U⁶⁶⁺ with a weaker or stronger exclusion principle

U⁶⁶⁺ (iron-like uranium) has 26 electrons and a fixed nucleus, with H = Σᵢ(−½∇ᵢ² − 92/rᵢ) + W (continuum, nonrelativistic, atomic units), where W sums 1/rᵢⱼ over 325 pairs. Suppose that the electrons were fermions with g spin states: g = 2 is the real case, and g = 26 has the same lowest energy as bosons. Bound the lowest energy E(g) for g = 1, 2, 5, 6, 8 and 26.

Bounds on energies and on their ratios are rounded outwards (lower ones down, upper ones up). Gaps and percentages come from the printed numbers.

Without W, shell n holds gn² particles at −4232/n²:

g | shell populations | Σ 1/(2n²) | E(g) ≥
1 | 1, 4, 9, 12 | 15/8 | −15870
2 | 2, 8, 16 | 26/9 | −24452
5 | 5, 20, 1 | 91/18 | −42791
6 | 6, 20 | 11/2 | −46552
8 | 8, 18 | 25/4 | −52900
26 | 26 | 13 | −110032

Smearing the 26 electrons to Gaussians of width s lowers their repulsion, and their difference from a screening charge (charges q shaped like exp(−r²/a²)) has a positive Coulomb energy. Dropping that square gives Onsager's inequality W ≥ Σᵢu(rᵢ) − D, with u(r) = maxₛ[Σq erf(r/√(a² + s²))/r − 1/(√(2π)s)] and D = ΣΣqq′/√(π(a² + a′²)). That leaves independent electrons, whose lowest levels we add up. This holds for every g, with g(2l + 1) places in each level of −½∇² − 92/r + u.

For g = 1, (q, a) = (2.2, 0.028), (8.1, 0.086), (15.6, 0.23) gives D ≤ 1765.56 and, per electron, the lower bounds 1s −4007.27, 2s −877.63, 2p³ −868.13, 3s −340.94, 3p³ −335.56, 3d⁵ −325.07, 4s −174.56, 4p³ −171.68, 4d⁵ −166.26, 4f³ −159.15, so E(1) ≥ −12460.61 − 1765.56 ≥ −14227. Hartree–Fock for 1s 2s 2p³ 3s 3p³ 3d⁵ 4s 4p³ 4d⁵ 4f³ gives E(1) ≤ −14114.

For g = 2, (q, a) = (2, 0.017), (6.6, 0.05), (17.1, 0.13) gives D ≤ 2829.47 (the unrounded sum of self-energies near 93.9, 348, 897 and cross terms near 282, 294, 914) and, per electron, the lower bounds 1s² −3889.49, 2s² −813.55, 2p⁶ −795.56, 3s² −314.25, 3p⁶ −305.86, 3d⁸ −290.50, so E(2) ≥ −18967.10 − 2829.47 ≥ −21797. Hartree–Fock for [Ar] 3d⁸ gives E(2) ≤ −21554.

For g = 5, (q, a) = (1.6, 0.0093), (3.3, 0.019), (16.1, 0.052), (5, 0.11) gives D ≤ 5327.68 and, per electron, the lower bounds 1s⁵ −3651.12, 2s⁵ −724.63, 2p¹⁵ −688.44, 3s −290.91, so E(5) ≥ −32496.26 − 5327.68 ≥ −37824. Hartree–Fock for 1s⁵ 2s⁵ 2p¹⁵ 3s gives E(5) ≤ −37255.

For g = 6, (q, a) = (1.6, 0.0088), (3.7, 0.017), (12.4, 0.048), (8.3, 0.08) gives D ≤ 5737.86 and, per electron, the lower bounds 1s⁶ −3614.17, 2s⁶ −715.48, 2p¹⁴ −677.68, so E(6) ≥ −35465.42 − 5737.86 ≥ −41204. Hartree–Fock for 1s⁶ 2s⁶ 2p¹⁴ gives E(6) ≤ −40570.

For g = 8, (q, a) = (2, 0.0083), (4.9, 0.016), (10.1, 0.047), (9, 0.079) gives D ≤ 6270.55 and, per electron, the lower bounds 1s⁸ −3556.51, 2s⁸ −709.45, 2p¹⁰ −670.36, so E(8) ≥ −40831.28 − 6270.55 ≥ −47102. Hartree–Fock for 1s⁸ 2s⁸ 2p¹⁰ gives E(8) ≤ −46364.

For g = 26, (q, a) = (3.5, 0.0066), (14.3, 0.014), (8.1, 0.026) gives D ≤ 16841.73 (the unrounded sum of self-energies near 740, 5827, 1007 and cross terms near 3649, 1193, 4426) and, per electron, the lower bounds 1s²⁶ −2981.60, so E(26) ≥ −77521.60 − 16841.73 ≥ −94364. Hartree–Fock for 1s²⁶ gives E(26) ≤ −92249. By hand, 26 copies of exp(−ζr) with ζ = 92 − 5 × 25/16 = 84.1875 give −26ζ²/2 ≤ −92137.

Each gap, split by evaluating the steps in the determinant, against its exchange and self-interaction energy X (uncertified):

g | gap | gap/upper bound's size | smearing loss | dropped square | the rest | X | gap/X
1 | 113 | 0.80% | 42 | 69 | 2 | 207 | 0.55
2 | 243 | 1.1% | 109 | 132 | 2 | 266 | 0.91
5 | 569 | 1.5% | 261 | 304 | 4 | 370 | 1.5
6 | 634 | 1.6% | 291 | 338 | 5 | 385 | 1.6
8 | 738 | 1.6% | 335 | 399 | 4 | 405 | 1.8
26 | 2115 | 2.3% | 889 | 1213 | 13 | 675 | 3.1

Thomas–Fermi theory would make E proportional to g^(2/3), which ratios of the bounds can test.

g | (g/2)^(2/3) | E(g)/E(2), certified | that scaling is
1 | 0.630 | 0.647 to 0.661 | too small
5 | 1.842 | 1.709 to 1.755 | too large
6 | 2.080 | 1.861 to 1.912 | too large
8 | 2.520 | 2.127 to 2.186 | too large
26 | 5.529 | 4.232 to 4.379 | too large

So the exclusion principle costs U⁶⁶⁺ between 70452 and 72810 hartree.